Blume–Capel model on the star lattice, with J₁, J₂, J₃, h and D

The infinite star lattice has sites (0,−5), (−5,0), (5,0), (3,1), (1,3), (0,5), repeated with periods (4,4) and (−4,8), with metric R² = x² + xy + y². Each site has a spin S = 0 or ±1, and H = Σ J SᵢSⱼ + Σ D Sᵢ² − Σ h Sᵢ, counting each pair once, with couplings labelled by symmetry class.

class | R² | example | pairs per site
1 | 3 | (5,0) to (3,1) | 1
2 | 4 | (3,1) to (1,3) | 1/2
3 | 13 | (5,0) to (1,3) | 2

Bound the ground-state energy per site, E₀, for (J₁, J₂, J₃, h, D) = (4, 4, 4, 7, 7), (10, −6, −4, 7, 8), (20, 13, 5, 21, −3) and (6, 5, 1, 7, 1).

With spatial averages M = ⟨S⟩, Q = ⟨S²⟩ and C = ⟨SᵢSⱼ⟩, the energy per site is E = J₁C₁ + (1/2)J₂C₂ + 2J₃C₃ − hM + DQ. An inequality that holds in every state of a small cluster can be averaged over all the cluster's symmetry images. That makes it a linear constraint on these moments in any configuration, periodic or not. Below, a, b, c, … are the values on a cluster's sites, in order, and brackets give the classes of their pairs. Each step adds a constraint that the last optimum violates, and minimizes E again. The steps were picked from a wider search, with the final certificate known.

For (4, 4, 4, 7, 7), E = −7M + 7Q + 4C₁ + 2C₂ + 8C₃. Term by term, E ≥ −21 at the moments (M, Q, C₁, C₂, C₃) = (1, 0, −1, −1, −1).
On the site a (3,1), the integer N = a has ⟨N⟩ = M and ⟨N²⟩ = Q, so N(N−1) ≥ 0 gives L₁ = −M + Q ≥ 0. It was −1 at the last optimum; now linear programming gives E ≥ −14 at (1, 1, −1, −1, −1).
On (5,0), (1,3) [in class 3], (a+b)(a+b−1) ≥ 0 gives L₂ = −M + Q + C₃ ≥ 0. It was −1; now E ≥ −7 at (0, 1, −1, −1, −1).
On the triangle a (4,−1), b (5,0), c (1,3) [ab in class 1; ac, bc in 3], (a+b+c)(a+b+c−1) ≥ 0 gives L₃ = −3M + 3Q + 2C₁ + 4C₃ ≥ 0. It was −3; now E ≥ −2 at (1, 1, −1, −1, 1/2).
On a (4,−1), b (5,0), c (3,1), d (1,3) [ab, ac, bc in 1; cd in 2; ad, bd in 3], N = a+b+c+2d has ⟨N⟩ = 5M and ⟨N²⟩ = 7Q + 6C₁ + 4C₂ + 8C₃, so N(N−1) ≥ 0 gives L₄ = −5M + 7Q + 6C₁ + 4C₂ + 8C₃ ≥ 0. It was −4; now E ≥ −1 at (1, 1, 0, −1/2, 0).
On the sites of L₄, N = a+b+c+2d has ⟨N⟩ = 5M and ⟨N²⟩ = 7Q + 6C₁ + 4C₂ + 8C₃, so (N−1)(N−2) ≥ 0 gives L₅ = 2 − 15M + 7Q + 6C₁ + 4C₂ + 8C₃ ≥ 0. It was −8; now E ≥ −1/5 at (1/5, 1/5, 0, −1/10, 0).
The certificate is E + 1/5 = 2L₂ + (1/2)L₃ + (2/5)L₄ + (1/10)L₅, in which no term is negative. From above, a search of periodic cells suggests S = −1 at (4,−3), (7,0), (−9,1), (1,3), (−15,4), (0,19); S = +1 at (5,−17), (9,−13), (7,−7), (1,−4), (11,−3), (4,−1), (−5,0), (5,0), (−21,1), (−16,1), (3,1), (8,3), (−13,4), (−3,4), (0,7), (−9,8), (4,9), (1,15), (0,17); otherwise S = 0, with periods (12,12), (24,−24) (72-site cell). Per cell SᵢSⱼ sums to 6 over 72, −6 over 36 and −24 over 144 pairs, and the moments are (13/72, 25/72, 1/12, −1/6, −1/6), so −1/5 ≤ E₀ ≤ −1/6. The gap, (2/5)·(1/36) + (1/10)·(2/9) = 1/30, comes from L₄ = 1/36 and L₅ = 2/9. The search did not close it.
Relative to the ordering energy (a uniformly random configuration’s energy minus this one’s), 14/3 + 1/6 = 29/6, the gap went 431%, 286%, 141%, 38%, 17%, 0.69%, and dropping one constraint widens it to 21% (L₂), 21% (L₃), 34% (L₄) or 17% (L₅). The simpler choice of S = −1 at (4,−3), (7,0), (1,3); S = +1 at (7,−7), (1,−4), (4,−1), (5,0), (−9,1), (3,1), (8,3), (−3,4), (0,7); otherwise S = 0, with periods (20,−4), (4,16) (42-site cell) has moments (1/7, 2/7, 1/14, −1/7, −1/7), so the certificate's nonzero term is L₅ = 4/7, and it lies (1/10)·(4/7) = 2/35 above the lower bound.

For (10, −6, −4, 7, 8), E = −7M + 8Q + 10C₁ − 3C₂ − 8C₃. With L₁ to L₅, E ≥ −21 at (0, 0, −1, 1, 1).
On (5,0), (3,1) [in class 1], (a+b)(a+b−1) ≥ 0 gives L₆ = −M + Q + C₁ ≥ 0. It was −1; now E ≥ −14 at (−1, 0, −1, 1, 1).
On the sites of L₆, (a+b)(a+b+1) ≥ 0 gives L₇ = M + Q + C₁ ≥ 0. It was −2; now E ≥ −13 at (0, 1, −1, 1, 1).
On the sites of L₃, (a+b−c)(a+b−c−1) ≥ 0 gives L₈ = −M + 3Q + 2C₁ − 4C₃ ≥ 0. It was −3; now E ≥ −7 at (0, 1, −1, 1, 1/4).
On the sites of L₄, N = a+b+c−d has ⟨N⟩ = 2M and ⟨N²⟩ = 4Q + 6C₁ − 2C₂ − 4C₃, so N(N−1) ≥ 0 gives L₉ = −M + 2Q + 3C₁ − C₂ − 2C₃ ≥ 0. It was −5/2; now E ≥ −3 at (1, 1, 1/9, 2/9, 5/9).
On the sites of L₄, N = a+b+c−d has ⟨N⟩ = 2M and ⟨N²⟩ = 4Q + 6C₁ − 2C₂ − 4C₃, so (N−1)(N−2) ≥ 0 gives L₁₀ = 1 − 3M + 2Q + 3C₁ − C₂ − 2C₃ ≥ 0. It was −1; now E ≥ −3/2 at (1/2, 1/2, 0, 0, 1/4).
The certificate is E + 3/2 = (1/2)L₁ + (1/2)L₈ + (3/2)L₉ + (3/2)L₁₀. Take S = +1 where x − y ≡ 1, 2, 3 mod 8; otherwise S = 0 (12-site cell). Per cell SᵢSⱼ sums to 2 over 12, 2 over 6 and 8 over 24 pairs, and the moments are (1/2, 1/2, 1/6, 1/3, 1/3), so E₀ = −3/2.
Relative to the ordering energy, 16/3 + 3/2 = 41/6, the gap went 285%, 183%, 168%, 80%, 22%, 0, and dropping one constraint reopens it to 2.3% (L₁), 20% (L₈), 27% (L₉) or 22% (L₁₀). The simpler choice of S = 0 where y ≡ 1 mod 4; otherwise S = +1 (6-site cell) has moments (2/3, 2/3, 1/3, 1/3, 1/2), so the certificate's nonzero term is L₉ = 1/3, and it lies (3/2)·(1/3) = 1/2 above the lower bound.

For (20, 13, 5, 21, −3), E = −21M − 3Q + 20C₁ + (13/2)C₂ + 10C₃. With L₁ to L₁₀, E ≥ −761/30 at (1/5, 1, −11/15, −1, 3/10).
On (5,0), (3,1), (1,3) [ab in 1; bc in 2; ac in 3], ab + ac + bc ≥ −1 in all 3³ states, so L₁₁ = 1 + C₁ + C₂ + C₃ ≥ 0. It was −13/30; now E ≥ −361/15 at (1/5, 1, −11/15, −2/15, −2/15).
On the sites of L₆, −a − b + ab ≥ −1 in all 3² states, so L₁₂ = 1 − 2M + C₁ ≥ 0. It was −2/15; now E ≥ −208/9 at (1/9, 1, −7/9, 0, −2/9).
On (4,−1), (5,0), (3,1) [all pairs in class 1], ab + ac + bc ≥ −1 in all 3³ states, so L₁₃ = 1 + 3C₁ ≥ 0. It was −4/3; now E ≥ −245/12 at (1/3, 1, −1/3, −5/6, 1/6).
On a (4,−1), b (5,0), c (3,1), d (1,3), add these lines, whose means follow the arrows:
  −(a + b + c + d) → −4M
  ab + ac + bc → 3C₁
  cd → C₂
  ad + bd → 2C₃
Over 3⁴ states the least sum is −2, so L₁₄ = 2 − 4M + 3C₁ + C₂ + 2C₃ ≥ 0. It was −5/6; now E ≥ −887/54 at (7/27, 1, −1/3, −1, 14/27).
On (3,1), (1,3) [in class 2], −a − b + ab ≥ −1 in all 3² states, so L₁₅ = 1 − 2M + C₂ ≥ 0. It was −14/27; now E ≥ −287/18 at (1/9, 1, −1/3, −7/9, 1/9).
The certificate is E + 287/18 = (2/3)L₁₁ + (16/9)L₁₃ + (14/3)L₁₄ + (7/6)L₁₅ + 3(1 − Q). Take S = −1 at (3,−4), (−3,−1), (4,−1), (7,0), (1,3), (−3,4), (7,5), (0,7); otherwise S = +1, with periods (12,0), (0,12) (18-site cell). Per cell SᵢSⱼ sums to −6 over 18, −7 over 9 and 4 over 36 pairs, which matches the optimum, so E₀ = −287/18.
Relative to the ordering energy, −2 + 287/18 = 251/18, the gap went 68%, 58%, 51%, 32%, 3.5%, 0, and dropping one constraint reopens it to 1.6% (L₁₁), 10% (L₁₃), 27% (L₁₄) or 3.5% (L₁₅). For general couplings the multipliers are (J₂ + 2J₃ − h)/3 on L₁₁, (6J₁ + J₂ − 16J₃ − h)/18 on L₁₃, (4J₃ + h − J₂)/6 on L₁₄, (2J₂ − 8J₃ + h)/6 on L₁₅ and −D on (1 − Q). Varying h alone, the proof holds for 14 ≤ h ≤ 23. Below 14 the structure is beaten by S = −1 where x + y ≡ 0, 3, 5 mod 8; otherwise S = +1 (12-site cell), with moments (0, 1, −1/3, −1/3, −1/3). Above 23 it is beaten by S = −1 where x ≡ 3 mod 4; otherwise S = +1 (6-site cell), with moments (1/3, 1, −1/3, −1/3, 1/3).

For (6, 5, 1, 7, 1), E = −7M + Q + 6C₁ + (5/2)C₂ + 2C₃. With L₁ to L₁₅, E ≥ −403/102 at (10/51, 28/51, −1/3, −31/51, 10/51).
On the sites of L₁₃, (a+b+c)(a+b+c−1) ≥ 0 gives L₁₆ = −M + Q + 2C₁ ≥ 0. It was −16/51; now E ≥ −67/18 at (1/9, 7/9, −1/3, −7/9, 1/9).
On the sites of L₁₄, add:
  −2(a + b + d) − 3c → −9M
  2c² + a² + b² + d² → 5Q
  3(ac + bc) + 2ab → 8C₁
  3cd → 3C₂
  2(ad + bd) → 4C₃
Over 3⁴ states the least sum is −1, so L₁₇ = 1 − 9M + 5Q + 8C₁ + 3C₂ + 4C₃ ≥ 0. It was −2/3; now E ≥ −65/18 at (2/9, 8/9, −1/3, −5/9, 2/9).
The certificate is E + 65/18 = (7/9)L₁₃ + (2/3)L₁₄ + (4/3)L₁₅ + (1/6)L₁₆ + (1/6)L₁₇. Take S = 0 at (−4,1), (0,7); S = −1 at (1,−4), (4,−1), (7,0), (1,3), (−3,4), (5,7); otherwise S = +1, with periods (12,0), (0,12) (18-site cell). Per cell SᵢSⱼ sums to −6 over 18, −5 over 9 and 8 over 36 pairs, which matches the optimum, so E₀ = −65/18.
Relative to the ordering energy, 2/3 + 65/18 = 77/18, the gap went 7.9%, 2.6%, 0, and dropping one constraint reopens it to 5.9% (L₁₃), 5.2% (L₁₄), 16% (L₁₅), 0.52% (L₁₆) or 2.6% (L₁₇). As M = 2/9 + (4/9)L₁₃ − (1/3)L₁₄ − (1/6)L₁₅ − (5/6)L₁₆ + (1/6)L₁₇, any configuration within ε of E₀ has 2/9 − 5ε ≤ M ≤ 2/9 + ε.

The searches whose results were kept took 0.9 s.